Nine quantum particles joined as a tree with four leaves: bounds from springs

Nine distinguishable particles of mass 1, except that number 8 has mass 2, move in the two-dimensional continuum at zero total momentum. They are bonded along 12, 13, 27, 34, 35, 36, 78, 89, and H = Σpᵢ²/2mᵢ + Σ_bonds v(r), with ħ = 1. Bound the ground-state energy E for v = −1/r and v = r⁴.

Bounds are rounded outwards (lower ones down, upper ones up), and the constants in their formulas in the safe direction. Percentages come from the printed numbers.

If the kinetic energy is at least Σap², with each p conjugate to its bond, then E is at least the sum of the lowest levels e(a) of ap² + v. The naive split divides each particle's 1/2m equally among its bonds. Any springs kr²/2 on the bonds give a split that wastes nothing: if their ground state has ⟨r²⟩ = D on a bond, then a = kD²/2 and p = Σₗ⟨rₗ·r⟩pₗ/⟨r²⟩ (optimized Hall–Post). In the tables D, a and e are rounded down in turn, and sums count each bond of a row. For k = 1 the normal modes' z = ω² solve (z − 1)²(2z⁶ − 26z⁵ + 124z⁴ − 271z³ + 274z² − 110z + 10) = 0, and are 0.1256, 0.7034, 1, 1, 1.497, 2.191, 3.386, 5.098, so Σω = ΣD ≈ 9.99.
bonds | naive a | D | a
12 | 1/4 + 1/4 = 1/2 | 1.27044 | 0.80700
13 | 1/4 + 1/8 = 3/8 | 1.21676 | 0.74025
27 | 1/4 + 1/4 = 1/2 | 1.27107 | 0.80780
34, 35, 36 | 1/8 + 1/2 = 5/8 | 1.30549 | 0.85215
78 | 1/4 + 1/8 = 3/8 | 1.11666 | 0.62346
89 | 1/8 + 1/2 = 5/8 | 1.20305 | 0.72366

For v = −1/r, scaling gives e(a) = −1/a. The best springs obey k ∝ 1/D^(3/2), solved by iteration (0.09 s) and rounded.
bond | naive e | e at k = 1 | tuned k | D | a | e
12 | −2.0000 | −1.2392 | 0.56 | 1.6853 | 0.7952 | −1.2576
13 | −2.6667 | −1.3509 | 0.63 | 1.5588 | 0.7654 | −1.3066
27 | −2.0000 | −1.2380 | 0.59 | 1.6263 | 0.7802 | −1.2818
34 (×3) | −1.6000 | −1.1736 | 0.46 | 1.9157 | 0.8440 | −1.1849
78 | −2.6667 | −1.6040 | 1 | 1.1435 | 0.6537 | −1.5298
89 | −1.6000 | −1.3819 | 0.75 | 1.3859 | 0.7202 | −1.3886
Summing over bonds gives E ≥ −15.7334 (naive), −10.3348 (k = 1) and −10.3191 (tuned k). Parabolas α + 0.447 kr²/2 that touch v lie above it, so envelope theory gives Σα + Σω ≤ −7.7354 + 7.7121 × √0.447, and E ≤ −2.5792. A Gaussian with variances sD has ⟨H⟩ ≤ 1.9281/s − 7.9052/√s, so E ≤ −8.1028 at s = 0.238. Write it as exp(−ρ²/4s). Any function of this hyperradius ρ sees at most −0.48203∇² − 30.111/ρ in 16 dimensions, the operator that reproduces those terms, so E ≤ −8.3597. On a tree, a product of two-body ground states has no cross terms, so E ≤ 6 e(1) + 2 e(3/4) ≤ −8.6666.
Thus −10.3191 ≤ E ≤ −8.6666. Relative to the best upper bound, the three splits fall short by 82%, 19% and 19%, and the envelope misses by 70%. Tuning the springs closes under 1% of the gap left at k = 1.

For v = r⁴, scaling gives e(a) ≥ 2.34482 a^(2/3). The best springs obey k ∝ D, solved by iteration (0.09 s) and rounded.
bond | naive e | e at k = 1 | tuned k | D | a | e
12 | 1.477 | 2.03247 | 0.98 | 1.28505 | 0.80916 | 2.03610
13 | 1.219 | 1.91879 | 0.95 | 1.24423 | 0.73535 | 1.91031
27 | 1.477 | 2.03381 | 0.98 | 1.28777 | 0.81259 | 2.04184
34 (×3) | 1.714 | 2.10759 | 1 | 1.30640 | 0.85334 | 2.10955
78 | 1.219 | 1.71125 | 0.9 | 1.17197 | 0.61808 | 1.70139
89 | 1.714 | 1.89001 | 0.95 | 1.23487 | 0.72432 | 1.89116
Summing over bonds gives E ≥ 12.248 (naive), 15.90910 (k = 1) and 15.90945 (tuned k). Parabolas α + 3.01 kr²/2 that touch v lie below it, so envelope theory gives Σα + Σω ≥ −4.268 + 9.850 × √3.01, and E ≥ 12.821. A Gaussian with variances sD has ⟨H⟩ ≤ 2.4627/s + 103.02 s², so E ≤ 16.157 at s = 0.229. Functions of its hyperradius see at most −0.61568∇² + 0.35771 ρ⁴ in 16 dimensions, so E ≤ 16.098. On a tree, a product of two-body ground states has no cross terms, so E ≤ 6 e(1) + 2 e(3/4) ≤ 17.941, as e(1) ≤ 2.34483.
Thus 15.90945 ≤ E ≤ 16.098. Relative to the best upper bound, the three splits fall short by 24%, 1.2% and 1.2%, and the envelope misses by 20%. Tuning the springs closes under 1% of the gap left at k = 1.